A ladder of bounds on the lowest ¹Σg⁺, ³Σu⁺ and ¹Σu⁺ levels of He₂H₂⁴⁺ (line, R = 1.5 bohr)

Two electrons move in the continuum around fixed nuclei: H(1), He(1), He(2) and H(2) lie on a line in that order, with spacing R, where R = 1.5. In atomic units Ĥ = h₁ + h₂ + 1/r₁₂, with h = −∇²/2 − 1/r_H(1) − 2/r_He(1) − 2/r_He(2) − 1/r_H(2). Energies omit the nuclear repulsion, 2·2/1.5 + 4/1.5 + 2·2/3 + 1/4.5 ≈ 6.889. The point group is D∞h, of whose rotations about the z axis only multiples of 45° are used to sort the states. In each of the sectors ¹Σg⁺ (totally symmetric), ³Σu⁺ (transforming like z) and ¹Σu⁺, the levels are E₀ ≤ E₁ ≤ …, with each multiplet counted once. Enclose E₀.

Bounds are rounded outwards (lower ones and ρ down, upper ones up). Percentage gaps come from the printed numbers.

The simplest bound unites the centres. With the hydrogen-like g_A = −∇²/2 − 6/r_A, h = (1/6)g_H(1) + (1/3)g_He(1) + (1/3)g_He(2) + (1/6)g_H(2), so dropping the repulsion and filling each g's shells gives at least −36 for singlets (1s²) and −22.5 for triplets (1s 2s). The states of h below −1 are counted by the eigenvalues above 1 of its Birman–Schwinger kernel. Expanding that in 2024 Sturmians, with a bound on the rest, shows that eigenvalue number 24 is at most 0.974, so there are only 23: 5×σg + 4×σu + 3×πu + 2×πg + δg + δu. Gaussian orbitals |i⟩ approximate those, and 2×σg + πu + σu + πg more allow for correlation. Bounds on their residuals prove h ≥ Σ eᵢ|i⟩⟨i| − 1(1 − P), where P projects on all 30. These are the main ones used below, with their radius about the centre of charge, their mean inverse distance from each kind of centre (which shows where they sit) and their e:

orbital | √⟨r²⟩ | ⟨1/r_H(1)⟩ | ⟨1/r_He(1)⟩ | e
1σg | 0.995 | 0.48 | 1.39 | −4.603
1σu | 1.24 | 0.54 | 1.38 | −3.863
2σg | 2.21 | 0.77 | 0.61 | −2.475
2σu | 2.4 | 0.75 | 0.64 | −2.190
3σg | 2.2 | 0.38 | 0.60 | −1.891
3σu | 3.0 | 0.44 | 0.40 | −1.309

¹Σg⁺ has 7·8/2 (σg⊗σg) + 5·6/2 (σu⊗σu) + 4·5/2 (πu⊗πu) + 3·4/2 (πg⊗πg) + 1·2/2 (δg⊗δg) + 1·2/2 (δu⊗δu) = 61 configurations. ³Σu⁺ has 7·5 (σg⊗σu) + 4·3 (πu⊗πg) + 1·1 (δg⊗δu) = 48 configurations. ¹Σu⁺ has 7·5 (σg⊗σu) + 4·3 (πu⊗πg) + 1·1 (δg⊗δu) = 48 configurations. Without repulsion a configuration has its bare energy, the sum of its e. A state with an electron outside P is only known to lie above −4.603 − 1 = −5.603, a ceiling on every bound from these orbitals. Bazley's projection restores part of the repulsion: by Cauchy–Schwarz, 1/r₁₂ is at least the operator that is (Q r₁₂ Q)⁻¹ on a set Q of configurations and 0 elsewhere, so that replacement lowers every level.

Alone in Q, a configuration is lifted by 1/⟨r₁₂⟩, which is less than its true ⟨1/r₁₂⟩, while the others stay at their bare energies. The lowest few are:

sector | configuration | bare | ⟨r₁₂⟩ | bare + 1/⟨r₁₂⟩ | ⟨1/r₁₂⟩
¹Σg⁺ | (1σg)² | −4.603 − 4.603 = −9.206 | 1.274 | −8.42 | 1.05
¹Σg⁺ | (1σu)² | −3.863 − 3.863 = −7.726 | 1.552 | −7.08 | 0.956
¹Σg⁺ | 1σg 2σg | −4.603 − 2.475 = −7.078 | 2.202 | −6.62 | 0.634
¹Σg⁺ | 1σg 3σg | −4.603 − 1.891 = −6.494 | 2.248 | −6.05 | 0.578
³Σu⁺ | 1σg 1σu | −4.603 − 3.863 = −8.466 | 1.821 | −7.92 | 0.622
³Σu⁺ | 1σg 2σu | −4.603 − 2.190 = −6.793 | 2.463 | −6.39 | 0.487
³Σu⁺ | 1σu 2σg | −3.863 − 2.475 = −6.338 | 2.480 | −5.93 | 0.520
³Σu⁺ | 1σg 3σu | −4.603 − 1.309 = −5.912 | 3.023 | −5.58 | 0.383
¹Σu⁺ | 1σg 1σu | −4.603 − 3.863 = −8.466 | 1.039 | −7.50 | 1.32
¹Σu⁺ | 1σg 2σu | −4.603 − 2.190 = −6.793 | 2.434 | −6.38 | 0.587
¹Σu⁺ | 1σu 2σg | −3.863 − 2.475 = −6.338 | 2.110 | −5.86 | 0.654
¹Σu⁺ | 1σg 3σu | −4.603 − 1.309 = −5.912 | 3.020 | −5.58 | 0.391

With Q made of all configurations of the lowest orbitals (34 s in all), each sector's first two levels are bounded as follows:

orbitals | size of Q in ¹Σg⁺ | E₀ ≥ | E₁ ≥ | size of Q in ³Σu⁺ | E₀ ≥ | E₁ ≥ | size of Q in ¹Σu⁺ | E₀ ≥ | E₁ ≥
1 | 1 | −8.421 | −7.726 | 0 | −8.466 | −6.793 | 0 | −8.466 | −6.793
2 | 2 | −8.389 | −7.078 | 1 | −7.917 | −6.793 | 1 | −7.504 | −6.793
3 | 4 | −8.373 | −6.990 | 2 | −7.900 | −6.793 | 2 | −7.503 | −6.793
5 | 5 | −8.368 | −6.988 | 2 | −7.900 | −6.793 | 2 | −7.503 | −6.793
7 | 10 | −8.358 | −6.955 | 6 | −7.894 | −6.375 | 6 | −7.460 | −6.342
13 | 14 | −8.355 | −6.952 | 8 | −7.893 | −6.374 | 8 | −7.454 | −6.342
23 | 36 | −8.348 | −6.937 | 27 | −7.887 | −6.363 | 27 | −7.438 | −6.326
26 | 46 | −8.331 | −6.924 | 33 | −7.877 | −6.357 | 33 | −7.433 | −6.321
30 | 61 | −8.321 | −6.897 | 48 | −7.874 | −6.345 | 48 | −7.391 | −6.297

For a normalized ψ of K symmetrized correlated Gaussians, λ = ⟨Ĥ⟩ is an upper bound and r = (Ĥ − λ)ψ is the residual. If λ < ρ ≤ E₁, then (Ĥ − E₀)(Ĥ − ρ) ≥ 0, which gives Temple's E₀ ≥ λ − ‖r‖²/(ρ − λ). Even with half its kinetic energy, h is certified to stay above −7.2. So with T the electrons' kinetic energy and any s > 0, Ĥ + c ≥ (T + s)/2 for c = 14.4 + s/2. Dividing the product by Ĥ + c discounts the residual's short wavelengths, and gives the weighted bound E₀ ≥ λ − μ(ρ + c)/(ρ − λ) for a certified μ ≥ 2⟨r|(T + s)⁻¹|r⟩. Both norms are rounded up far enough to cover the rounding of λ.

¹Σg⁺ has ρ = −6.897, s = 2 and c = 15.4:

K | λ | ‖r‖² | μ | Temple's bound | weighted bound | seconds
4 | −8.226 | 6.09 | 0.115 | −12.81 | −8.962 | 0.1
8 | −8.263 | 3.98 | 0.0374 | −11.18 | −8.496 | 0.3
16 | −8.2759 | 2.62 | 0.00816 | −10.18 | −8.3263 | 0.8
32 | −8.27888 | 0.981 | 0.00118 | −8.989 | −8.28615 | 1.7
64 | −8.279274 | 0.449 | 0.000137 | −8.605 | −8.280117 | 5.3
128 | −8.2793203 | 0.132 | 9.15×10⁻⁶ | −8.3749 | −8.2793766 | 16
256 | −8.27932320 | 0.0710 | 1.01×10⁻⁶ | −8.3307 | −8.27932942 | 60

In the last row ρ − λ = 1.38232320, so the weighted bound subtracts 1.01×10⁻⁶·8.503/1.38232320 ≤ 0.00000622.

³Σu⁺ has ρ = −6.345, s = 5 and c = 16.9:

K | λ | ‖r‖² | μ | Temple's bound | weighted bound | seconds
4 | −7.818 | 5.86 | 0.0607 | −11.80 | −8.253 | 0.1
8 | −7.848 | 4.34 | 0.0231 | −10.74 | −8.011 | 0.3
16 | −7.8578 | 1.87 | 0.00485 | −9.10 | −7.8917 | 0.6
32 | −7.85994 | 0.849 | 0.000739 | −8.421 | −7.86509 | 1.4
64 | −7.860228 | 0.348 | 7.52×10⁻⁵ | −8.090 | −7.860752 | 4.4
128 | −7.8602554 | 0.168 | 6.43×10⁻⁶ | −7.972 | −7.8603002 | 15
256 | −7.86025745 | 0.0675 | 9.44×10⁻⁷ | −7.9049 | −7.86026403 | 67

In the last row ρ − λ = 1.51525745, so the weighted bound subtracts 9.44×10⁻⁷·10.555/1.51525745 ≤ 0.00000658.

¹Σu⁺ has ρ = −6.297, s = 5 and c = 16.9:

K | λ | ‖r‖² | μ | Temple's bound | weighted bound | seconds
4 | −7.233 | 5.82 | 0.102 | −13.46 | −8.389 | 0.1
8 | −7.276 | 4.05 | 0.0452 | −11.42 | −7.766 | 0.3
16 | −7.293 | 2.27 | 0.0121 | −9.58 | −7.422 | 0.6
32 | −7.2991 | 1.14 | 0.00190 | −8.44 | −7.3193 | 1.6
64 | −7.29991 | 0.484 | 0.000210 | −7.783 | −7.30214 | 4.8
128 | −7.299997 | 0.169 | 1.67×10⁻⁵ | −7.469 | −7.300174 | 16
256 | −7.3000029 | 0.0734 | 1.84×10⁻⁶ | −7.3732 | −7.3000224 | 68

In the last row ρ − λ = 1.0030029, so the weighted bound subtracts 1.84×10⁻⁶·10.603/1.0030029 ≤ 0.0000195.

Here are the lower bounds together. In brackets is each one's gap to the best upper bound, relative to the ionization energy (the ion's ground energy, from a separate trial function, less this level's upper bound: −4.601 + 8.279 = 3.678 for ¹Σg⁺, −4.601 + 7.860 = 3.259 for ³Σu⁺, −4.601 + 7.300 = 2.699 for ¹Σu⁺).

method | ¹Σg⁺ | ³Σu⁺ | ¹Σu⁺
united centres | −36 (754%) | −22.5 (449%) | −36 (1063%)
bare | −9.206 (25%) | −8.466 (19%) | −8.466 (43%)
Bazley, one configuration | −8.421 (3.9%) | −7.917 (1.7%) | −7.504 (7.6%)
Bazley, 30 orbitals | −8.321 (1.1%) | −7.874 (0.42%) | −7.391 (3.4%)
Temple | −8.3307 (1.4%) | −7.9049 (1.4%) | −7.3732 (2.7%)
weighted | −8.27932942 (0.00017%) | −7.86026403 (0.00020%) | −7.3000224 (0.00072%)
E₀ ∈ | [−8.27932942, −8.27932320] | [−7.86026403, −7.86025745] | [−7.3000224, −7.3000029]

³Σu⁺ − ¹Σg⁺ is in [0.41905917, 0.41907197], and the first row whose bound on ³Σu⁺ proves that order is "Bazley, one configuration". ¹Σu⁺ − ¹Σg⁺ is in [0.97930080, 0.97932652], and the first row whose bound on ¹Σu⁺ proves that order is "Bazley, one configuration". Adding at least 6.888 for the centres puts ¹Σg⁺ above −1.392, at least 2.608 above separated ground-state He⁺ + He⁺ + H⁺ + H⁺ (−2 − 2 = −4). Adding at least 6.888 for the centres puts ³Σu⁺ above −0.973, at least 3.027 above separated ground-state He⁺ + He⁺ + H⁺ + H⁺. The lowest triplet is ³Σu⁺, as the same methods give ³Σg⁺ ≥ −6.603, ³Πu ≥ −6.398, ³Πg ≥ −5.915 and at least −5.669 in every other sector. The last trial functions have these means, which are not bounds (Σ runs over the electrons, and equivalent centres are averaged):

state | kinetic energy | r₁₂ | 1/r₁₂ | Σ1/r_H(1) | Σ1/r_He(1)
¹Σg⁺ | 3.622 | 1.55 | 0.814 | 0.988 | 2.685
³Σu⁺ | 4.439 | 1.93 | 0.585 | 1.048 | 2.697
¹Σu⁺ | 3.631 | 1.35 | 1.010 | 1.066 | 2.452